Which operators carry a lower bound: the π electrons of acrylamide

Acrylamide (C₃H₅NO, SMILES C=CC(N)=O, with its heavy atoms numbered from the left). Bond lengths in Å: C1–C2 1.32; C3–O 1.21. We keep 6 electrons in 5 delocalized RHF/6-31G* orbitals, named by their main parts, and freeze the other 32. Filled in the mean field: 1 = p(C2) + p(C3) + p(N) + p(O), 2 = p(N) − p(O), 3 = p(C1) + p(C2) − p(O). Empty: 4 = p(C1) − p(C2) − p(C3) + p(N) + p(O), 5 = p(C1) − p(C2) + p(C3) − p(O).

Let a_p and b_p remove an up and a down electron from orbital p, and E_pq = a_p†a_q + b_p†b_q. Then H = Σ h_pq E_pq + ½ Σ (pq|rs) (E_pq E_rs − δ_qr E_ps) is defined by these rounded integrals, with h_pq = h_qp and (pq|rs) = (qp|rs) = (rs|pq). Any others are set to zero. That can drop small repulsion integrals. With that and the rounding, this H is only a model of the active space. Energies are in millihartree.
h11 = −2106, h22 = −1911, h33 = −1681, h44 = −1514, h55 = −1521, h12 = 20, h13 = 75, h14 = 57, h15 = −51, h23 = −73, h24 = −25, h25 = −20, h34 = 134, h35 = 31, h45 = 202
(11|11) = 413, (11|22) = 391, (11|33) = 262, (11|44) = 302, (11|55) = 371, (22|22) = 441, (22|33) = 229, (22|44) = 268, (22|55) = 315, (33|33) = 399, (33|44) = 364, (33|55) = 341, (44|44) = 375, (44|55) = 364, (55|55) = 420
(12|12) = 138, (13|13) = 46, (14|14) = 47, (15|15) = 61, (23|23) = 39, (24|24) = 42, (25|25) = 41, (34|34) = 85, (35|35) = 61, (45|45) = 126
(11|12) = −15, (11|13) = −51, (11|14) = −6, (11|15) = 16, (11|23) = 47, (11|24) = 3, (11|25) = 10, (11|34) = −50, (11|35) = 2, (11|45) = −103, (22|12) = 55, (22|13) = −45, (22|14) = 30, (22|15) = −24, (22|23) = 42, (22|24) = 30, (22|25) = −18, (22|34) = −41, (22|35) = 8, (22|45) = −88, (33|12) = −51, (33|13) = 33, (33|14) = −14, (33|15) = −5, (33|23) = −30, (33|24) = −20, (33|25) = 23, (33|34) = 9, (33|35) = −22, (33|45) = 73, (44|12) = −31, (44|13) = 17, (44|14) = −19, (44|15) = 20, (44|23) = −17, (44|24) = −13, (44|25) = 8, (44|34) = 20, (44|35) = −2, (44|45) = 31, (55|12) = −36, (55|13) = −7, (55|14) = −42, (55|15) = 39, (55|23) = 7, (55|25) = 15, (55|34) = −36, (55|35) = −29, (55|45) = −38
(12|13) = 33, (12|14) = −5, (12|15) = 7, (12|23) = −32, (12|24) = 67, (12|25) = −65, (12|34) = 15, (12|35) = −23, (12|45) = 6, (13|14) = −21, (13|15) = 9, (13|23) = −42, (13|24) = 19, (13|25) = −19, (13|34) = 17, (13|35) = −28, (13|45) = 58, (14|15) = −42, (14|23) = 19, (14|24) = −15, (14|25) = 7, (14|34) = 12, (14|35) = 34, (14|45) = 2, (15|23) = −12, (15|24) = 10, (15|25) = −17, (15|34) = 18, (15|35) = −7, (15|45) = −23, (23|24) = −18, (23|25) = 20, (23|34) = −23, (23|35) = 22, (23|45) = −53, (24|25) = −34, (24|34) = −10, (24|35) = −29, (24|45) = −3, (25|34) = −24, (25|35) = 5, (25|45) = −4, (34|35) = 43, (34|45) = 41, (35|45) = −17

E₀ is the lowest energy of this finite-basis H for 6 electrons with total spin 0. ⟨H⟩ is linear in the moments γ_pq = ⟨E_pq⟩ and Γ(pq|rs) = ⟨E_pq E_rs⟩ − δ_qr γ_ps, the spin-free one- and two-electron reduced density matrices (RDMs). As H is real, we can take the state to be real, with γ_pq = γ_qp and Γ(pq|rs) = Γ(rs|pq) = Γ(qp|sr). Minimizing ⟨H⟩ over all values of the moments that meet a chosen set of necessary conditions is a semidefinite program, and gives a lower bound (the variational 2-RDM method, or bootstrap).

Our operators are the excitations E_pq, the triplet excitations M_pq = √6 b_p†a_q, the singlet pairs S_pq = b_q a_p + b_p a_q, the triplet pairs T_pq = √6 a_q a_p, the hole pairs S† and T†, and c_p = √2 a_p and c†. The square roots only clear fractions. Averaging a state over all directions of its spin leaves γ and Γ unchanged, so we always do so, for trial states too. Then γ and Γ determine the averages of our operators' products. Normal ordering gives
⟨E_pq†E_rs⟩ = δ_pr γ_qs + Γ(qp|rs)
⟨M_pq†M_rs⟩ = 3δ_pr γ_qs − Γ(qp|rs) − 2Γ(qs|rp)
⟨S_pq†S_rs⟩ = Γ(pr|qs) + Γ(ps|qr)

The N-representability conditions that we impose are:
- Sum rules, two for the number of electrons and one for the total spin: R = Σ γ_pp − 6, R_pq = Σ_r Γ(pq|rr) − 5γ_pq and V_pq = Σ_r Γ(pr|rq) + γ_pq are zero.
- Box bounds: 0 ≤ γ_pp ≤ 2, 0 ≤ Γ(pp|qq) ≤ 4, and any other γ is within ±1 and Γ within ±2.
- ⟨A†A⟩ ≥ 0 for each single operator A above.
- The square O†O has ⟨O†O⟩ ≥ 0 for every real combination O of the operators in a chosen basis, so that their moment matrix ⟨A†B⟩ is positive semidefinite. It has a block for each type of operator, and the constant 1 counts as type E. Complete blocks give the P (S, T), Q (S†, T†) and G (E, M) conditions.

This H is small enough to diagonalize, so we do that first. To make a trial state, we take the main kets of the exact lowest state, and optimize and round their amplitudes. This trial state, which we don't normalize, gives an upper bound. In its kets, pq creates the singlet pair a_p†b_q† + a_q†b_p†, and pp creates a_p†b_p†.
ψ = 200|11 22 33⟩ − 29|11 22 44⟩ − 14|11 22 45⟩ − 12|11 22 55⟩ − 10|11 33 44⟩ − 10|22 33 55⟩ + 8|13 22 45⟩ − 8|22 33 44⟩ − 7|11 23 45⟩ + 7|11 33 45⟩ − 7|11 33 55⟩ + 7|22 33 45⟩ + 6|11 22 34⟩ − 4|12 33 44⟩ − 4|12 33 55⟩ − 3|11 23 44⟩ + 3|11 44 55⟩ + 3|13 22 44⟩ + 3|15 22 33⟩ + 3|15 22 34⟩ + 3|22 44 55⟩ + 2|12 33 45⟩ + 2|12 44 55⟩ − 2|14 22 33⟩
Its energy is U ≈ −7106.688, and its correlation energy, counted from its first ket, is 46. The orbitals hold 1.98, 1.98, 1.92, 0.08 and 0.04 electrons. By the gap we mean U minus the lower bound, and by a gain or loss a rise or fall of the lower bound. We also use E₀ to judge our progress and decide when to stop.

We start with all 111 operators in the basis. The bound is then −7108.310, and the gap is 1.622. Adding the T1 and T2 conditions as well, ⟨O†O + OO†⟩ ≥ 0 for every cubic O, would leave 0.702. The question is which of our operators the bound needs, if we let the gap grow to a limit of about 19. Choices are made before rounding, and ties or very near ties are broken arbitrarily. Gains, losses and computed bounds follow from the rounded gaps, so a very small gain or loss shows as zero. Moments, matrix entries, weights and other diagnostics are each rounded from unrounded values, so they can disagree in the last digits, or show as zero when small. Numbers are computed in floating point unless they are called proved. Proved bounds are rounded outwards, and the windows between them come from the printed numbers, as do percentages. By the minimizer we mean the optimal moments, taken near their analytic centre if they aren't unique.

Leaving aside the smallest blocks:
block | operators | gap without it | gap with no other block
E | 26 | 16.16 | 58.9
M | 25 | 2.265 | 1071
S | 15 | 2.122 | 2694
S† | 15 | 6.98 | 2106
T | 10 | 1.622 | 13921
T† | 10 | 1.770 | 13920

The dual solution is a certificate: it writes ⟨H⟩ as the bound plus nonnegative terms, such as weighted squares. A term's slack is its value in ψ, so the slacks add up to the gap and show where the bound, or ψ, falls short. In a tight certificate, an operator's square can therefore have a large weight only if the operator nearly annihilates ψ. A certificate's split into squares isn't unique, so squares that we quote in different places can come from different splits.

These are some of the certificate's main squares:
weight | operator | slack
118 | E33 + 0.86 E45 + 0.71 E44 − 1.93 + … | 0.22
89 | S22† + 0.38 S11† + 0.38 S12† + 0.38 S23† + … | 0.05
89 | E35 + 0.77 E34 + 0.57 E14 − 0.37 E24 + … | 0.34
61 | M11 + 0.69 M44 + 0.68 M55 + 0.62 M33 + … | 0.07
60 | S45 − 0.38 S55 − 0.24 S35 − 0.22 S44 + … | 0.15
16 | M34 + 0.88 M35 + 0.66 M33 + 0.41 M14 + … | 0.09
Since E45 takes an electron from the nearly empty orbital 5, it nearly annihilates ψ, and its square averages to only 0.061 there.
Since S22† puts an electron into the nearly full p(N) − p(O), it nearly annihilates ψ, and its square averages to only 0.024 there.
The sum M44 + M55 is √6 times the spin-lowering operator of orbital 4 and orbital 5 together, whose spins largely cancel: its square averages to 0.012 in ψ, against 0.076 for M44 alone.

Losses from leaving out sum rules instead: the R_pp → 0.000; the other R_pq → 0.000; the spin rules → 0.113; all but R → 0.368.

We first remove the whole of blocks T, T†, c and c†, which leaves a gap of 1.792. We then try removing each operator in turn, and drop E22, M12, M22, M55, S14, S15, S24, S25 and S35, which add little. That leaves a gap of 1.870. From here we remove one operator at a time. Removing an operator is like adding an infinite ε to its diagonal entry in the moment matrix. As ε grows, the bound falls at the rate Z, the operator's diagonal entry in the certificate's Gram matrix. But Z shrinks as other operators take over, at first over the range r = −Z/(dZ/dε). So Zr is a rough guide to the loss. It is usually too low, and far too low if the others can't take over fully. One extra solve gives Z and r for every operator, from the interior-point solver's Hessian on the central path at a barrier weight of gap/200. The first time, we try every removal by solving again. After that we try the four with the least Zr, five at random, and those that lost least when last tried. We take the one that loses least, and the tables show it with a random sample of the others that we tried.

Next we remove these, with the gap after each: M21 → 1.889; M11 → 1.916.

With 70 operators left, the gap is 1.916. We try 11 removals, and show 9.
operator | Z | r | Zr | loss
E42 | 1.0 | 0.89 | 0.89 | 2.09
M24 | 5.8 | 0.0064 | 0.037 | 0.085
M25 | 7.0 | 0.0045 | 0.032 | 0.081
M34 | 18 | 0.012 | 0.22 | 0.214
M42 | 0.092 | 0.78 | 0.072 | 0.116
S34 | 1.6 | 0.018 | 0.029 | 0.288
S14† | 77 | 0.014 | 1.1 | 1.48
S33† | 7.8 | 0.0044 | 0.034 | 1.026
S35† | 13 | 0.033 | 0.43 | 1.23
We remove M25.

Next we remove these, with the gap after each: M24 → 2.010; M31 → 2.138; M13 → 2.249.

With 66 operators left, the gap is 2.249. We try 19 removals, and show 8.
operator | Z | r | Zr | loss
E21 | 18 | 0.010 | 0.18 | 0.216
M32 | 0.71 | 0.15 | 0.11 | 0.185
M35 | 10 | 0.020 | 0.20 | 0.391
M41 | 0.19 | 2.1 | 0.40 | 0.383
S12 | 0.44 | 1.3 | 0.57 | 0.87
S22 | 0.56 | 2.1 | 1.2 | 1.41
S23 | 0.56 | 0.80 | 0.45 | 0.596
S34 | 1.9 | 0.015 | 0.029 | 0.286
We remove M32.

Next we remove these, with the gap after each: E12 → 2.599; E11 → 2.745.

With 63 operators left, the gap is 2.745. We try 10 removals, and show 8.
operator | Z | r | Zr | loss
E21 | 5.4 | 0.010 | 0.054 | 0.101
E32 | 10 | 0.088 | 0.88 | 1.40
M33 | 11 | 0.064 | 0.70 | 1.00
M53 | 0.16 | 0.87 | 0.14 | 0.180
S34 | 2.2 | 0.014 | 0.031 | 0.245
S24† | 59 | 0.029 | 1.7 | 3.85
S33† | 3.2 | 0.023 | 0.074 | 1.22
S34† | 17 | 0.0064 | 0.11 | 1.36
We remove E21. That makes E33 matter more: its loss rises from 10.88 to 15.08.

Next we remove these, with the gap after each: M53 → 3.03; M42 → 3.13; M14 → 3.22; M35 → 3.28.

With 58 operators left, the gap is 3.28. We try 10 removals, and show 7.
operator | Z | r | Zr | loss
E14 | 38 | 0.016 | 0.61 | 3.57
E43 | 4.8 | 0.60 | 2.9 | 3.39
M41 | 0.018 | 2.3 | 0.041 | 0.06
M52 | 0.014 | 3.2 | 0.045 | 0.06
S12† | 194 | 0.12 | 23 | 402
S24† | 60 | 0.038 | 2.3 | 152.5
S25† | 60 | 0.040 | 2.4 | 89.1
We remove M41.

With 57 operators left, the gap is 3.34. We try 9 removals, and show 6.
operator | Z | r | Zr | loss
E51 | 0.45 | 0.84 | 0.38 | 0.63
E52 | 0.31 | 1.1 | 0.34 | 0.63
M43 | 0.13 | 1.3 | 0.17 | 0.21
M52 | 0.013 | 3.2 | 0.042 | 0.05
S11 | 1.0 | 2.9 | 2.9 | 3.58
S34 | 3.2 | 0.012 | 0.038 | 0.31
We remove M52.

With 56 operators left, the gap is 3.39. We try 10 removals, and show 8.
operator | Z | r | Zr | loss
E43 | 4.8 | 0.56 | 2.7 | 3.29
E45 | 85 | 0.040 | 3.4 | 7.99
M34 | 2.2 | 0.052 | 0.11 | 0.12
M43 | 0.10 | 1.1 | 0.11 | 0.16
M51 | 0.044 | 1.8 | 0.079 | 0.07
S12 | 0.66 | 1.8 | 1.2 | 1.94
S22 | 0.73 | 3.4 | 2.5 | 3.28
S45 | 164 | 0.052 | 8.5 | 3.80
We remove M51.
The new minimizer has Γ(14|35) = −0.15 (−0.11 in ψ; coefficient 68 in ⟨H⟩, counting every term with this moment) and Γ(13|45) = −0.011 (−0.025 in ψ; coefficient 116 in ⟨H⟩). For A = M15, B = M34, C = M43 and D = M51,
⟨A†A⟩ = 3γ55 − 2Γ(11|55) − Γ(15|51) = 0.056
⟨A†B⟩ = −2Γ(13|45) − Γ(15|43) = 0.022, ⟨B†B⟩ = 3γ44 − 2Γ(33|44) − Γ(34|43) = 0.184
⟨A†C⟩ = −2Γ(14|35) − Γ(15|34) = 0.296, ⟨B†C⟩ = −3Γ(34|34) = 0.835, ⟨C†C⟩ = 3γ33 − 2Γ(33|44) − Γ(34|43) = 5.71
⟨A†D⟩ = −3Γ(15|15) = 0.42, ⟨B†D⟩ = −2Γ(14|35) − Γ(15|34) = 0.30, ⟨C†D⟩ = −2Γ(13|45) − Γ(15|43) = 0.02, ⟨D†D⟩ = 3γ11 − 2Γ(11|55) − Γ(15|51) = 5.85
So O = A + 0.7B − 0.15C − 0.1D has ⟨O†O⟩ = −0.026, against 0.033 in ψ.

Next we remove M34, which leaves a gap of 3.51.

With 54 operators left, the gap is 3.51. We try 9 removals, and show 7.
operator | Z | r | Zr | loss
E42 | 1.0 | 1.5 | 1.5 | 2.51
M15 | 0.92 | 0.081 | 0.075 | 0.19
M43 | 0.010 | 3.1 | 0.031 | 0.04
M44 | 3.5 | 0.082 | 0.29 | 0.60
S34 | 2.7 | 0.015 | 0.041 | 0.32
S12† | 197 | 0.15 | 30 | 408
S34† | 18 | 0.0078 | 0.14 | 2.31
We remove M43.

With 53 operators left, the gap is 3.55. We try 10 removals, and show 8.
operator | Z | r | Zr | loss
E53 | 2.6 | 1.0 | 2.6 | 3.87
M15 | 0.90 | 0.10 | 0.090 | 0.21
M23 | 3.0 | 0.081 | 0.24 | 0.48
S44 | 42 | 0.092 | 3.9 | 4.10
S11† | 79 | 0.15 | 12 | 324
S13† | 55 | 0.034 | 1.9 | 147.3
S33† | 5.7 | 0.026 | 0.15 | 2.28
S34† | 20 | 0.0077 | 0.15 | 2.31
We remove M15. That makes E54 matter more: its loss rises from 2.96 to 4.92.
The new minimizer has Γ(44|55) = 0.051 (0.026 in ψ) and Γ(15|45) = 0.012 (0.001 in ψ; coefficient −46 in ⟨H⟩). For A = M45, B = M15, C = M54 and D = M33,
⟨A†A⟩ = 3γ55 − 2Γ(44|55) − Γ(45|54) = 0.041
⟨A†B⟩ = −2Γ(14|55) − Γ(15|54) = −0.021, ⟨B†B⟩ = 3γ55 − 2Γ(11|55) − Γ(15|51) = 0.056
⟨A†C⟩ = −3Γ(45|45) = −0.064, ⟨B†C⟩ = −3Γ(15|45) = −0.036, ⟨C†C⟩ = 3γ44 − 2Γ(44|55) − Γ(45|54) = 0.139
⟨A†D⟩ = −Γ(33|45) − 2Γ(34|53) = −0.008, ⟨B†D⟩ = −2Γ(13|35) − Γ(15|33) = −0.013, ⟨C†D⟩ = −Γ(33|45) − 2Γ(34|53) = −0.008, ⟨D†D⟩ = 3γ33 − 3Γ(33|33) = 0.03
So O = A + 0.7B + 0.6C + 0.5D has ⟨O†O⟩ = −0.032, against 0.028 in ψ.

With 52 operators left, the gap is 3.76. We try 19 removals, and show 9.
operator | Z | r | Zr | loss
1 | 375 | 0.019 | 7.1 | 16.64
E15 | 60 | 0.029 | 1.7 | 18.59
E52 | 0.36 | 1.2 | 0.43 | 0.78
M44 | 4.2 | 0.10 | 0.42 | 0.87
S13 | 1.0 | 1.6 | 1.6 | 2.68
S34 | 2.4 | 0.019 | 0.046 | 0.26
S11† | 79 | 0.16 | 13 | 324
S24† | 59 | 0.038 | 2.2 | 179.5
S33† | 5.1 | 0.028 | 0.14 | 2.36
We remove S34.
The new minimizer has Γ(34|45) = −0.015 (−0.004 in ψ; coefficient 82 in ⟨H⟩) and Γ(35|44) = −0.013 (−0.003 in ψ; coefficient −4 in ⟨H⟩). For A = S34, B = S45, C = S13 and D = S23,
⟨A†A⟩ = Γ(33|44) + Γ(34|43) = 0.014
⟨A†B⟩ = Γ(34|45) + Γ(35|44) = −0.0274, ⟨B†B⟩ = Γ(44|55) + Γ(45|54) = 0.050
⟨A†C⟩ = Γ(13|34) + Γ(14|33) = −0.029, ⟨B†C⟩ = Γ(14|35) + Γ(15|34) = −0.143, ⟨C†C⟩ = Γ(11|33) + Γ(13|31) = 1.91
⟨A†D⟩ = Γ(23|34) + Γ(24|33) = 0.014, ⟨B†D⟩ = Γ(24|35) + Γ(25|34) = 0.13, ⟨C†D⟩ = Γ(12|33) + Γ(13|32) = 0.00, ⟨D†D⟩ = Γ(22|33) + Γ(23|32) = 1.91
So O = A + 0.8B + 0.1C − 0.06D has ⟨O†O⟩ = −0.015, against 0.030 in ψ.

Next we remove these, with the gap after each: M23 → 4.50; E52 → 5.17.

With 49 operators left, the gap is 5.17. We try 10 removals, and show 5.
operator | Z | r | Zr | loss
E51 | 0.41 | 0.92 | 0.38 | 0.61
E53 | 1.8 | 1.1 | 2.0 | 3.88
M44 | 4.1 | 0.10 | 0.41 | 0.79
S33† | 8.6 | 0.040 | 0.34 | 2.40
S35† | 26 | 0.040 | 1.0 | 3.81
We remove E51.
The new minimizer has Γ(15|15) = −0.15 (−0.10 in ψ; coefficient 61 in ⟨H⟩) and Γ(15|45) = 0.015 (0.001 in ψ; coefficient −46 in ⟨H⟩). For A = E15, B = E35, C = E54 and D = E51,
⟨A†A⟩ = γ55 + Γ(15|51) = 0.0113
⟨A†B⟩ = Γ(15|53) = −0.0115, ⟨B†B⟩ = γ55 + Γ(35|53) = 0.040
⟨A†C⟩ = Γ(15|45) = 0.015, ⟨B†C⟩ = Γ(35|45) = 0.006, ⟨C†C⟩ = γ44 + Γ(45|54) = 0.08
⟨A†D⟩ = Γ(15|15) = −0.147, ⟨B†D⟩ = Γ(15|35) = 0.00, ⟨C†D⟩ = γ14 + Γ(15|54) = −0.01, ⟨D†D⟩ = γ11 + Γ(15|51) = 1.94
So O = A + 0.3B − 0.2C + 0.07D has ⟨O†O⟩ = −0.0063, against 0.010 in ψ.

With 48 operators left, the gap is 5.78. We try 10 removals, and show 8.
operator | Z | r | Zr | loss
E25 | 39 | 0.027 | 1.1 | 21.05
E31 | 3.9 | 0.090 | 0.35 | 0.64
E32 | 5.0 | 0.083 | 0.42 | 0.85
M44 | 3.1 | 0.10 | 0.31 | 0.59
S11 | 1.2 | 3.8 | 4.6 | 5.84
S22 | 0.93 | 4.7 | 4.4 | 5.45
S33† | 11 | 0.043 | 0.47 | 2.80
S55† | 1.0 | 3.0 | 3.0 | 5.21
We remove M44.
The new minimizer has Γ(44|55) = 0.058 (0.026 in ψ) and Γ(44|44) = 0.071 (0.052 in ψ). For A = M45, B = M44 and C = M54,
⟨A†A⟩ = 3γ55 − 2Γ(44|55) − Γ(45|54) = 0.033
⟨A†B⟩ = 3γ45 − 3Γ(44|45) = −0.024, ⟨B†B⟩ = 3γ44 − 3Γ(44|44) = 0.04
⟨A†C⟩ = −3Γ(45|45) = −0.065, ⟨B†C⟩ = −3Γ(44|45) = −0.059, ⟨C†C⟩ = 3γ44 − 2Γ(44|55) − Γ(45|54) = 0.14
So O = A + 0.9B + 0.7C has ⟨O†O⟩ = −0.075, against 0.028 in ψ.

Next we remove E31, which leaves a gap of 7.17.

With 46 operators left, the gap is 7.17. We try 21 removals, and show 8.
operator | Z | r | Zr | loss
E32 | 5.0 | 0.11 | 0.55 | 28.8
E34 | 80 | 0.051 | 4.1 | 28.6
E44 | 41 | 0.085 | 3.5 | 9.35
M33 | 5.1 | 0.10 | 0.51 | 0.92
S12 | 0.88 | 2.0 | 1.8 | 2.87
S13 | 1.1 | 2.1 | 2.3 | 3.43
S23 | 1.4 | 2.5 | 3.5 | 4.02
S45† | 3.1 | 0.82 | 2.5 | 5.68
We remove M33.
The new minimizer has Γ(44|55) = 0.062 (0.03 in ψ), Γ(34|53) = 0.022 (0.012 in ψ; coefficient 86 in ⟨H⟩), γ33 = 1.919, γ44 = 0.084, γ55 = 0.049, Γ(33|33) = 1.916, Γ(33|45) = −0.018, Γ(45|45) = 0.022 and Γ(45|54) = −0.008. For O = M33 + M45 + 0.5 M54,
⟨O†O⟩ = [3γ33 − 3Γ(33|33)] + [3γ55 − 2Γ(44|55) − Γ(45|54)] + 0.25[3γ44 − 2Γ(44|55) − Γ(45|54)] − 3[Γ(33|45) + 2Γ(34|53)] − 3Γ(45|45) = 0.009 + 0.031 + 0.034 − 0.078 − 0.066 = −0.070, against 0.045 in ψ.

With 45 operators left, the gap is 8.09. We try 12 removals, and show 8.
operator | Z | r | Zr | loss
E15 | 45 | 0.059 | 2.7 | 115.0
E24 | 28 | 0.018 | 0.50 | 32.7
E25 | 33 | 0.018 | 0.59 | 20.79
E41 | 1.1 | 1.6 | 1.8 | 2.56
E42 | 0.72 | 1.6 | 1.2 | 2.21
E54 | 25 | 0.15 | 3.8 | 8.33
E55 | 19 | 0.084 | 1.6 | 3.06
S12 | 0.91 | 1.9 | 1.7 | 2.77
We remove E42.
The new minimizer has Γ(15|24) = −0.16 (−0.02 in ψ; coefficient 20 in ⟨H⟩) and Γ(15|45) = 0.04 (0.00 in ψ; coefficient −46 in ⟨H⟩). For A = E15, B = E25, C = E54 and D = E42,
⟨A†A⟩ = γ55 + Γ(15|51) = 0.025
⟨A†B⟩ = Γ(15|52) = 0.0020, ⟨B†B⟩ = γ55 + Γ(25|52) = 0.009
⟨A†C⟩ = Γ(15|45) = 0.036, ⟨B†C⟩ = Γ(25|45) = −0.003, ⟨C†C⟩ = γ44 + Γ(45|54) = 0.081
⟨A†D⟩ = Γ(15|24) = −0.164, ⟨B†D⟩ = Γ(24|25) = 0.087, ⟨C†D⟩ = Γ(24|54) = 0.00, ⟨D†D⟩ = γ22 + Γ(24|42) = 1.91
So O = A − 0.7B − 0.4C + 0.1D has ⟨O†O⟩ = −0.017, against 0.042 in ψ.

Next we remove these, with the gap after each: M54 → 13.21; M45 → 13.21; S12 → 14.56; S22 → 15.45; S11 → 15.45; S55 → 16.39; S13 → 16.89.

With 37 operators left, the gap is 16.89. We try 9 removals, and show 5.
operator | Z | r | Zr | loss
E43 | 3.4 | 0.84 | 2.9 | 4.62
E54 | 39 | 0.45 | 18 | 219.5
S23 | 0.27 | 0.62 | 0.17 | 0.09
S15† | 109 | 0.049 | 5.3 | 391
S44† | 4.2 | 4.5 | 19 | 97.4
We remove S23.
The new minimizer has Γ(24|35) = 0.23 (0.07 in ψ; coefficient −58 in ⟨H⟩) and Γ(44|45) = 0.002 (0.016 in ψ; coefficient 62 in ⟨H⟩). For A = S45, B = S44, C = S23 and D = S33,
⟨A†A⟩ = Γ(44|55) + Γ(45|54) = 0.067
⟨A†B⟩ = 2Γ(44|45) = 0.0042, ⟨B†B⟩ = 2Γ(44|44) = 0.164
⟨A†C⟩ = Γ(24|35) + Γ(25|34) = 0.220, ⟨B†C⟩ = 2Γ(24|34) = 0.133, ⟨C†C⟩ = Γ(22|33) + Γ(23|32) = 1.92
⟨A†D⟩ = 2Γ(34|35) = −0.303, ⟨B†D⟩ = 2Γ(34|34) = −0.531, ⟨C†D⟩ = 2Γ(23|33) = −0.03, ⟨D†D⟩ = 2Γ(33|33) = 3.85
So O = A + 0.6B − 0.15C + 0.15D has ⟨O†O⟩ = −0.014, against 0.022 in ψ.

Next we remove these, with the gap after each: S33 → 16.98; S44 → 16.98; S45 → 16.98.

Every removal that we try now would take the gap past our limit, so we stop. A check of all the removals shows that the cheapest, of E55, would raise it to 20.74. We end with these 33 operators, for which the bound is −7123.67 and the gap is 16.98:
Complete blocks: S†
Block E: all but E11, E12, E21, E22, E31, E42, E51 and E52

Losses don't add. Two operators that can stand in for each other lose more together than the sum, and two that need each other lose less. We try a random 40 of the 399 pairs that share an orbital or a block. These are the three that lose most relative to the sum, the two that lose least, and two more at random:
A | B | without A | without B | without both
1 | E35 | 15.8 | 11.17 | 84.8
E14 | E44 | 7.31 | 37.1 | 130.0
E32 | S25† | 28.5 | 286 | 344
E33 | S34† | 29.4 | 86.0 | 448
E35 | E54 | 11.17 | 222.0 | 225.1
S14† | S55† | 371 | 267.8 | 635
S34† | S44† | 86.0 | 100.0 | 181.7

The sum-of-squares certificate for the conditions that we chose, rounded to rational numbers and verified in exact arithmetic, proves E₀ ≥ −7123.67. These are some of its main squares:
weight | operator | slack
169 | S13† − 0.23 S23† − 0.21 S14† − 0.17 S11† + … | 0.4
136 | S23† − 0.15 S15† + 0.14 S22† − 0.13 S45† + … | 0.8
134 | S11† + 0.21 S22† + 0.11 S55† − 0.1 S45† + … | 1.9
109 | S22† + 0.16 S24† + 0.15 S14† − 0.13 S25† + … | 1.4
96 | E45 + 0.76 E33 + 0.59 E54 − 1.55 + … | 2.5
91 | E35 + 0.41 E34 − 0.31 E55 + 0.24 E14 + … | 1.7
To see why S23† and S45† go together, note that S23†|11 23 45⟩ = −2 S45†|11 22 33⟩. These kets have amplitudes −7 and 200 in ψ, so they cancel in S23† − 0.07 S45†. Its square averages to 0.0012 in ψ, against 0.011 for S23† alone.

With the trial state, we have proved −7123.67 ≤ E₀ ≤ −7106.68, a window of 16.99, or 37% of ψ's correlation energy. Our earlier diagonalization gave E₀ ≈ −7107.39, so the lower bound is off by 16.28 and the upper by 0.71.